Bosons with frustrated hopping on the triangular bilayer at fixed chemical potential: moment bootstrap

Each site of the infinite triangular bilayer (one layer directly above the other) holds any number of bosons, n = b†b. A site has 6 in-plane bonds and 1 interlayer bond.
H = Σ_in-plane (b_i†b_j + h.c.) + 3 Σ_interlayer (b_i†b_j + h.c.) + 30 Σ n_i(n_i − 1) − 24 Σ n_i.
Bound e, the lowest energy per site over all particle numbers.

Bounds and proved ranges are rounded outwards (lower ends down, upper ends up). Gaps come from the rounded bounds.

For a first lower bound, dropping (b_i + b_j)†(b_i + b_j) ≥ 0 from every bond leaves 30n(n − 1) − 33n on each site. For n = 0, 1, 2, … this convex function starts 0, −33, −6, 81, so e ≥ −33.

Trial states give the upper bounds −24 from mean-field theory, which has n = 1; −24.332 from a product of clusters of 4 sites.

The bootstrap works with the moments of a large periodic lattice's ground state, which stays a ground state when averaged over the space group, complex conjugation and the global phase. Let 1 be a neighbour of site 0 across an in-plane bond and 2 be a neighbour across an interlayer bond, and average over the choices. Then
e = −24⟨n⟩ + 30⟨b†²b²⟩ + 6⟨b₀†b₁⟩ + 3⟨b₀†b₂⟩.
Minimizing this under constraints that the ground state obeys gives a lower bound. For any operators O, the matrix ⟨O†O′⟩ is positive (positivity), and ⟨[H, O]⟩ = 0 (stationarity). As no O can lower the energy, the matrix G(O, O′) = ½⟨O†[H, O′] + O′†[H, O]⟩ is positive too (stability). For example,
G(b, b) = 24⟨n⟩ − 60⟨b†²b²⟩ − 6⟨b₀†b₁⟩ − 3⟨b₀†b₂⟩
G(b†, b†) = −24 + 96⟨n⟩ + 60⟨b†²b²⟩ + 6⟨b₀†b₁⟩ + 3⟨b₀†b₂⟩
G(n, n) = −6⟨b₀†b₁⟩ − 3⟨b₀†b₂⟩
G(b², b²) = −12⟨b†²b²⟩ − 120⟨b†³b³⟩ − 12⟨b₀†²b₀b₁⟩ − 6⟨b₀†²b₀b₂⟩
G(b†b², b†b²) = −36⟨b†²b²⟩ − 156⟨b†³b³⟩ − 60⟨b†⁴b⁴⟩ − 12⟨b₀†²b₀b₁⟩ − 6⟨b₀†²b₀b₂⟩ − 6⟨b₀†³b₀²b₁⟩ − 3⟨b₀†³b₀²b₂⟩
G(b†², b†²) = 24 + 768⟨n⟩ + 732⟨b†²b²⟩ + 120⟨b†³b³⟩ + 24⟨b₀†b₁⟩ + 12⟨b₀†b₂⟩ + 12⟨b₀†²b₀b₁⟩ + 6⟨b₀†²b₀b₂⟩
G(b, b†b²) = −36⟨b†²b²⟩ − 60⟨b†³b³⟩ − 6⟨b₀†²b₀b₁⟩ − 3⟨b₀†²b₀b₂⟩

The first rung is positivity for the operators 1, b₀², b₀³, and b, b† and n on site 0 and its 7 neighbours. Later rungs add stationarity and stability, which grow with the moments in use, and these groups of operators with their adjoints (not counting any that the first rung has):
hops (14 operators): b_i†b_j, n_j on bonds at site 0
far (36 operators): b within two steps
cubics (72 operators): b_i, n_i b_i, n_i b_j, b_i†b_j² on the hops' bonds
pairs (29 operators): b_i², b_i b_j there
quartics (43 operators): b_i†²b_i², b_i†²b_i b_j, n_i n_j there
integers: ⟨O†(n₀ − m)(n₀ − m − 1)O′⟩ is positive, for m = 0…3 and O of degree 2 or less
Each dual certificate is checked in interval arithmetic. Its residual is controlled by a priori bounds ⟨b†ᵏbᵏ⟩ ≤ 1.6, 0.86, 0.22, 0.097, … for k = 1, 2, …, which follow from G(bᵏ, bᵏ) ≥ 0.

Each row keeps the earlier constraints. Where there was a choice, the first column shows the gap that each candidate would leave, and the best was taken. Gaps to −24.332 are relative to the size of the best trial state's hopping energy, which is 0.664.
gap if added | added | moments | largest matrix | e ≥ | gap | seconds (other candidates excluded)
– | first rung | 13 | 9 | −30.001 | 854% | 0.04
– | stationarity and stability | 22 | 9 | −30.001 | 854% | 0.04
hops 162%, far 854%, cubics 98%, pairs 854%, quartics 847%, integers 854% | cubics | 107 | 44 | −24.986 | 98% | 0.2
hops 55%, far 83%, pairs 91%, quartics 53%, integers 45% | integers | 168 | 44 | −24.628 | 45% | 0.3
hops 44%, far 31%, pairs 44%, quartics 45% | far | 234 | 62 | −24.538 | 31% | 0.8
hops 31%, pairs 31%, quartics 31% | hops | 291 | 62 | −24.535 | 31% | 2
pairs 31%*, quartics 29% | quartics | 1121 | 66 | −24.522 | 29% | 9
– | pairs | 1121 | 66 | −24.522 | 29% | 12
The last rung has 97 stationarity equations. Its gap is 127% without stability, 47% without cubics, 41% without far, 31%* without quartics, 30% without hops and still 29% without any one of integers, stationarity or pairs. An asterisk means that the solver stalled short of the optimum, and the entry is the best that was certified with those constraints or some of them.

Some optimal moments of the first and last rungs follow. They are uncertified, and quantities at an optimum use their unrounded values. Extremizing a moment on the last rung, with the energy held below the best trial state's, proves a range for it. A dash marks a first-rung moment that isn't in e, or a range that wasn't calculated.
moment | first rung | last rung | proved range
⟨n⟩ | 1.000 | 1.000 | 0.987 to 1.002
⟨b†²b²⟩ | 0.0000 | 0.0187 | 0.0130 to 0.0207
⟨b₀†b₁⟩ | −0.500 | −0.074 | −0.088 to −0.043
⟨b₀†b₂⟩ | −1.000 | −0.216 | –
⟨n₀n₁⟩ | – | 0.998 | –
⟨b†³b³⟩ | – | 0.0001 | –
At the last optimum, G(b, b†b²)² ≤ G(b, b) G(b†b², b†b²) reads 0.129² ≤ 24.0 × 0.419. The bounds leave open whether the density is exactly 1. Maximizing e under the same constraints, with no trial state, gives e ≤ −24.195. In all, −24.522 ≤ e ≤ −24.332. Fitted to the last rung's moments, the operator A ≈ b₀ + 6.3n₀b₀ − 0.37 Σ_in-plane b_j + 1.43 Σ_interlayer b_j + 0.34n₀ Σ_in-plane b_j − 0.44n₀ Σ_interlayer b_j − 2.26 Σ_in-plane n_j b_j + 13.1 Σ_interlayer n_j b_j has ⟨A†A⟩ = 0.022 before rounding, against 1.0 for its first term alone, so its square is a nearly tight constraint.

With stationarity, stability, cubics, integers and far added, at other chemical potentials:
coefficient of Σ n | e ≥ | trial state's e | ⟨n⟩
−9 | −9.56 | −9.33 | 0.911 to 1.004
−39 | −39.57 | −39.33 | 0.992 to 1.020
−54 | −57.25 | −55.42 | 1.09 to 1.67